A moment hierarchy for spins 1/2 on a dodecagonal antiprism

All 24 sites have spin s = 1/2. H = Σ J Sᵢ·Sⱼ over 48 bonds:
J = 3 on the path 1–2–…–12, the path 13–14–…–24, 1–12, 13–24
J = 1 on 1–13, 1–14, 2–14, 2–15, 3–15, 3–16, 4–16, 4–17, 5–17, 5–18, 6–18, 6–19, 7–19, 7–20, 8–20, 8–21, 9–21, 9–22, 10–22, 10–23, 11–23, 11–24, 12–13, 12–24
It has 1.7×10⁷ states and 48 site symmetries. Enclose its ground-state energy E₀.

Bounds are rounded outwards (lower ones down, upper ones up). Gaps and percentages come from the printed bounds.

Luttinger–Tisza. The matrix J has det(x − J) = (x + 6)²(x + 4)²(x + 2)²(x − 4)(x − 8)(x² − 2)²(x² − 6x + 6)²(x⁴ − 58x² − 36x + 622)². Its lowest eigenvalue is −6 (2-fold), so J + μ ⪰ 0 for μ = 6. Then H + ½Σ μSᵢ² is a sum of squares, and E₀ ≥ −½Σ μ s(s+1) = −½(24×6×0.75) ≥ −54.000. With s² instead, unentangled states have ⟨H⟩ ≥ −18.000.

Or split H into solvable pieces and their symmetry images, and add up the minima. S(A) sums the spins on the sites A:
  1.25 S₁·S(2,12) ≥ −1.25×(1/2)×(1 + 1) = −1.25 [24 images]
  0.25 S(1,2,14)² ≥ 0.25×(1/2)×(3/2) = 0.1875 [24 images]
Pairs in several pieces get their full J: 2×1.25 + 0.5 = 3 on 1–2; 2×0.5 = 1 on 1–13 (and pairs equivalent by symmetry). Subtract the squares' s(s+1) terms, 18×0.75 = 13.5. So E₀ ≥ −24×1.25 + 24×0.1875 − 13.5 = −39. Luttinger–Tisza's optimum would make 1.25 S₁·S(2,12) ≈ −1.88, below its minimum.

Singlets on 1–12, 2–3, 4–5, 6–7, 8–9, 10–11, 13–24, 14–15, 16–17, 18–19, 20–21, 22–23 give E₀ ≤ −12×2.25 = −27.

Matrix-product states of spin 0 keeping 10, 30, 100 and 300 multiplets (5 s) certify E₀ ≤ −31.827, −32.445, −32.488 and −32.488. From below, minimize ⟨H⟩ over moments that obey ⟨O†O⟩ ≥ 0 for O in a growing span of operators, and two commutator conditions that any ground state meets. Quadratics are Sᵢ·Sⱼ, Sᵢ×Sⱼ and the symmetric traceless tensors SᵢᵃSⱼᵇ. Gaps are relative to the best trial energy, −32.488:
  the identity and the 24 spins, which is Luttinger–Tisza with the best μ (12 moments, <0.1 s): E₀ ≥ −54.000, gap 66%
  + quadratics on the 48 bonds (105 moments, 0.1 s): E₀ ≥ −33.585, gap 3.4%
  + quadratics on 96 pairs within distance 2 (291 moments, 0.4 s): E₀ ≥ −33.228, gap 2.3%
  + quadratics on all 276 pairs (774 moments, 3 s): E₀ ≥ −32.757, gap 0.83%
  + ⟨[H, Sᵢ·Sⱼ×Sₖ]⟩ = 0 (774 moments, 2 s): E₀ ≥ −32.723, gap 0.72%
  + ⟨[O†, [H, O]]⟩ ≥ 0 (774 moments, 13 s): E₀ ≥ −32.650, gap 0.50%
  + Sᵢ(Sⱼ·Sₖ) and Sᵢ·Sⱼ×Sₖ on connected sites (1923 moments, 17 s): E₀ ≥ −32.533, gap 0.14%
So −1.3556 ≤ E₀/24 ≤ −1.3536. Entanglement gains at least −18 + 32.488 = 14.488, and the enclosure's width, 0.045, is 0.31% of that.

The quadratics gain 21.243 in reaching −32.757. That bound falls to −32.900 (under 1% of the gain lost) without Sᵢ·Sⱼ, falls to −33.007 (1% of the gain lost) without Sᵢ×Sⱼ and falls to −32.831 (under 1% of the gain lost) without the tensors.

Uncertified mean ⟨Sᵢ·Sⱼ⟩ in the last relaxation (trial state in brackets), for 204 of the 276 pairs:
  distance 1: −0.447 (−0.446) on 24 pairs like 1–2, −0.016 (−0.015) on 24 pairs like 1–13
  distance 2: 0.186 (0.185) on 24 pairs like 1–3, 0.022 (0.019) on 24 pairs like 1–15
  distance 3: −0.163 (−0.163) on 24 pairs like 1–4, −0.016 (−0.013) on 24 pairs like 1–16
  distance 4: 0.118 (0.118) on 24 pairs like 1–5
  distance 5: −0.119 (−0.119) on 24 pairs like 1–6
  distance 6: 0.103 (0.104) on 12 pairs like 1–7
The pieces' gap of 20% arises as the trial state's unrounded correlations give 1.25 S₁·S(2,12) ≈ −1.12 against −1.25 and 0.25 S(1,2,14)² ≈ 0.32 against 0.1875.

With ⟨H⟩ at most the trial energy, quadratics and commutators certify that in any ground state ⟨Sᵢ·Sⱼ⟩, averaged over the 24 pairs like 1–13, is in [−0.038, −0.008], out of [−0.75, 0.25]. Likewise S(S+1) ≤ 0.8, so the total spin is 0.